The one-dimensional exponential model of [H–He–H–H]⁺

Four electrons on a continuous line repel by w(r) = exp(−r/3), in atomic units. Fixed nuclei of charges 1, 2, 1 and 1 at x = −4.5, −1.5, 1.5 and 4.5 attract each with v(x) = −exp(−|x + 4.5|/3) − 2 exp(−|x + 1.5|/3) − exp(−|x − 1.5|/3) − exp(−|x − 4.5|/3). E is the lowest singlet, and E′ the second singlet. Nuclear repulsion is not included.

Bounds, including those on v and orbital energies, are rounded outwards (lower ones down, upper ones up). Gaps come from the printed numbers.

Cutting the line at ±14 with Neumann conditions can only lower E, and v ≥ −0.081 outside. With one, two, three or four electrons out there, their repulsion dropped and the rest bounded as below, the energy is at least −5.272 − 0.081 = −5.353, −4.087 − 2 × 0.081 = −4.249, −2.371 − 3 × 0.081 = −2.614 or −4 × 0.081 = −0.324. So a lower bound for |x| < 14 holds on the whole line, up to −5.353.

At the nuclei, v(−4.5) = −1 − 2 exp(−1) − exp(−2) − exp(−3) = −1.921, v(−1.5) = −exp(−1) − 2 − exp(−1) − exp(−2) = −2.871, v(1.5) = −exp(−2) − 2 exp(−1) − 1 − exp(−1) = −2.239 and v(4.5) = −exp(−3) − 2 exp(−2) − exp(−1) − 1 = −1.688. Inside the cuts, orbitals 1 to 6 have energies of at least −2.371, −1.948, −1.680, −1.438, −1.195, −0.920. Dropping w gives E ≥ −2 × 2.371 − 2 × 1.948 = −8.638.

A preliminary trial state gives E ≤ −6.04. Bazley's inequality w ≥ P[P(w + c)⁻¹P]⁻¹P − c holds for any projection P and shift c > 0. If P keeps the orbital products with energy under the cutoff −6.04 + 6c, all others stay at or above −6.04, and a finite matrix gives the bound. Projected singly, the pairs in the orbitals (1,1,2,2), even or odd under exchange, would trade means for harmonic means:
pair | number | ⟨w⟩ | 1/⟨1/(w + 0.02)⟩ − 0.02
(1,1) even | 1 | 0.708 | 0.647
(1,2) odd | 3 | 0.510 − 0.081 ≈ 0.429 | 0.370
(1,2) even | 1 | 0.510 + 0.081 ≈ 0.591 | 0.493
(2,2) even | 1 | 0.538 | 0.384
First order is about −8.638 + 0.708 + 3 × 0.429 + 0.591 + 0.538 ≈ −5.514. The cutoff −5.92 keeps 161 singlets and gives −6.051. The best trial state's main configurations in the first eight orbitals have these uncertified weights.
orbitals | energy | in that matrix's lowest state | in the best trial state
(1,1,2,4) | −2 × 2.371 − 1.948 − 1.438 = −8.128 | 0.3707 | 0.3686
(1,1,2,2) | −2 × 2.371 − 2 × 1.948 = −8.638 | 0.2405 | 0.2385
(1,2,2,3) | −2.371 − 2 × 1.948 − 1.680 = −7.947 | 0.0651 | 0.0662
(1,1,3,3) | −2 × 2.371 − 2 × 1.680 = −8.102 | 0.0532 | 0.0524
(1,1,4,4) | −2 × 2.371 − 2 × 1.438 = −7.618 | 0.0501 | 0.0498
(1,2,3,4) | −2.371 − 1.948 − 1.680 − 1.438 = −7.437 | 0.0368 | 0.0383
(1,1,2,6) | −2 × 2.371 − 1.948 − 0.920 = −7.610 | 0.0337 | 0.0333
all others | – | 0.1499 | 0.1529

Rayleigh–Ritz with walls at ±14 gives upper bounds, and gaps are relative to w's effect, 2.59.
c | cutoff | Neumann states | lower | upper | gap | time
0.02 | −5.92 | 161 | −6.0507 | −6.0446 | 0.24% | 0.14 s
0.15 | −5.14 | 407 | −6.0483 | −6.0457 | 0.10% | 0.27 s
0.3 | −4.24 | 1010 | −6.0474 | −6.0459 | 0.058% | 0.90 s
So −6.0474 ≤ E ≤ −6.0459. Removing electrons in turn (the least spin is lowest, by Lieb–Mattis) leaves [H–He–H–H]²⁺ in [−5.27141, −5.27084], costing 0.77449 to 0.77656, then [H–He–H–H]³⁺ in [−4.08655, −4.08652], costing 1.18429 to 1.18489, then [H–He–H–H]⁴⁺ in [−2.37031, −2.37030], costing 1.71621 to 1.71625.

The same method encloses the other state.
state | bound without w (inside the cuts) | main orbitals and weight | lower | upper | minus E
second singlet | −8.370 | (1,1,3,3), 22% | −5.8921 | −5.8903 | [0.1538, 0.1571]

Moving the four nuclei gives:
spacings | nuclear repulsion | that plus E | E′ − E
2, 2, 2 | 5w(2) + 3w(4) + w(6) = 3.4932 | [−3.7219, −3.7198] | [0.3230, 0.3283]
2.5, 2.5, 2.5 | 5w(2.5) + 3w(5) + w(7.5) = 2.8217 | [−3.7614, −3.7589] | [0.2277, 0.2331]
3, 3, 3 | 5w(3) + 3w(6) + w(9) = 2.29519 | [−3.7523, −3.7507] | [0.1538, 0.1571]
3.5, 3.5, 3.5 | 5w(3.5) + 3w(7) + w(10.5) = 1.8781 | [−3.7265, −3.7240] | [0.1028, 0.1083]
4.5, 4.5, 4.5 | 5w(4.5) + 3w(9) + w(13.5) = 1.2761 | [−3.6653, −3.6612] | [0.0533, 0.0613]
So along this path the total has a local minimum between (2, 2, 2) and (3, 3, 3).